Bottom of the lowest band, from local energies, in a body-centred tetragonal lattice with space group I4/mmm

A particle in the infinite continuum has H = −∇² + V, where

V = 2.5 C₁
C₁ = cos 2x cos y cos z + cos x cos 2y cos z

The coordinates are the phases bᵢ·r of the conventional cell's reciprocal basis, so ∇² = ∂x² + ∂y² + 1.5∂z², with energies in units of ħ²b₁²/2m. Reciprocal vectors G = (h, j, l) have integer entries with h + j + l even, and |G|² = h² + j² + 1.5l². Bound the least energy E₀, which is measured from V's mean.

Bounds and percentage ranges are rounded outwards (lower limits down, upper ones up). Percentages come from the printed numbers.

Term by term, V ≥ v = −(2.5×2) = −5. To improve on E₀ ≥ −5, write H = (∇ + ∇S)†·(∇ + ∇S) + ε, with S real and periodic. Here ε = V + ∇²S − |∇S|² is the local energy of exp(−S). The first term is nonnegative and annihilates exp(−S), so min ε ≤ E₀ ≤ max ε (Barta).

Build S from C₁. Each symmetrized wave C below has −∇²C = tC, so its coefficient in ∇Cᵢ·∇Cⱼ is that in CᵢCⱼ times (tᵢ + tⱼ − t)/2.

wave | t | size at most
C₁ | 6.5 | 2
C₂ = cos x cos y | 2 | 1
C₃ = cos 2x + cos 2y | 4 | 2
C₄ = cos 2z | 6 | 1
C₅ = cos x cos y cos 2z | 8 | 1
C₆ = cos 3x cos y + cos x cos 3y | 10 | 2
C₇ = cos 2x cos 2z + cos 2y cos 2z | 10 | 2
C₈ = cos 4x + cos 4y | 16 | 2
C₉ = cos 3x cos y cos 2z + cos x cos 3y cos 2z | 16 | 2
C₁₀ = cos 3x cos 3y | 18 | 1
C₁₁ = cos 4x cos 2y + cos 2x cos 4y | 20 | 2
C₁₂ = cos 4x cos 2z + cos 4y cos 2z | 22 | 2
C₁₃ = cos 3x cos 3y cos 2z | 24 | 1
C₁₄ = cos 4x cos 2y cos 2z + cos 2x cos 4y cos 2z | 26 | 2

C₁² = 1/4 + (1/4) C₂ + (1/8) C₃ + (1/4) C₄ + (1/4) C₅ + (1/4) C₆ + (1/8) C₇ + (1/8) C₈ + (1/4) C₉ + (1/4) C₁₀ + (1/8) C₁₁ + (1/8) C₁₂ + (1/4) C₁₃ + (1/8) C₁₄, so |∇C₁|² = 13/8 + (11/8) C₂ + (9/16) C₃ + (7/8) C₄ + (5/8) C₅ + (3/8) C₆ + (3/16) C₇ − (3/16) C₈ − (3/8) C₉ − (5/8) C₁₀ − (7/16) C₁₁ − (9/16) C₁₂ − (11/8) C₁₃ − (13/16) C₁₄

For S = s₁C₁, ε has mean −1.625 s₁², and its terms include C₁ times 2.5 − 6.5 s₁.

The coefficient 5/13 would make ∇²S cancel V. Tuned for a term-by-term estimate, S = 0.38 C₁ gives
ε = −0.23465 + 0.03 C₁ − 0.19855 C₂ − 0.081225 C₃ − 0.12635 C₄ − 0.09025 C₅ − 0.05415 C₆ − 0.027075 C₇ + 0.027075 C₈ + 0.05415 C₉ + 0.09025 C₁₀ + 0.063175 C₁₁ + 0.081225 C₁₂ + 0.19855 C₁₃ + 0.117325 C₁₄.
The waves add up to at most 1.7748 in size, so E₀ ≥ −2.010.

Tuned for the true minimum, S = 0.35 C₁ gives
ε = −0.1990625 + 0.225 C₁ − 0.1684375 C₂ − 0.06890625 C₃ − 0.1071875 C₄ − 0.0765625 C₅ − 0.0459375 C₆ − 0.02296875 C₇ + 0.02296875 C₈ + 0.0459375 C₉ + 0.0765625 C₁₀ + 0.05359375 C₁₁ + 0.06890625 C₁₂ + 0.1684375 C₁₃ + 0.09953125 C₁₄.
Subdivision proves −1.059 ≤ ε ≤ 0.46 everywhere.

Since min ε is concave in S, it can be maximized numerically, and then proved by subdivision. The listed waves join S in order of their terms' sizes in the last ε above. The shortfall is measured from the upper end of −0.2615 ≤ E₀ ≤ −0.2614, which Ritz's method and a Schur complement give in 731 fully symmetric functions (the ground state is positive, so it has that symmetry).

waves in S | rounded coefficient of C₁ | E₀ ≥ | relative shortfall | time
C₁ | 0.35 | −1.059 | 305% | 56 ms
+ C₂, C₁₄ | 0.38 | −0.730 | 179% | 1.0 s
+ C₃, C₁₂, C₁₃ | 0.38 | −0.681 | 161% | 0.8 s
+ C₄, C₅, C₆, C₇, C₈, C₉, C₁₀, C₁₁ | 0.38 | −0.420 | 61% | 0.8 s
+ 14 more from the previous row's ε | 0.38 | −0.305 | 17% | 1.3 s

Add one wave to C₁ and optimize again, for six of the 13 others. C₂ with a rounded coefficient of −0.24 gives E₀ ≥ −1.027 (removing 4.0% of the shortfall), C₃ with −0.078 gives −1.029 (3.8%), C₄ with −0.019 gives −0.946 (14%), C₁₃ with 0.0072 gives −0.924 (17%) and C₁₄ with 0.012 gives −0.743 (40%). C₁₂ removes little or nothing.

Second-order perturbation theory gives −2.5²×(1/4)/6.5 ≈ −0.2404, which is provably too high, by 8.0% to 8.1% of |E₀|.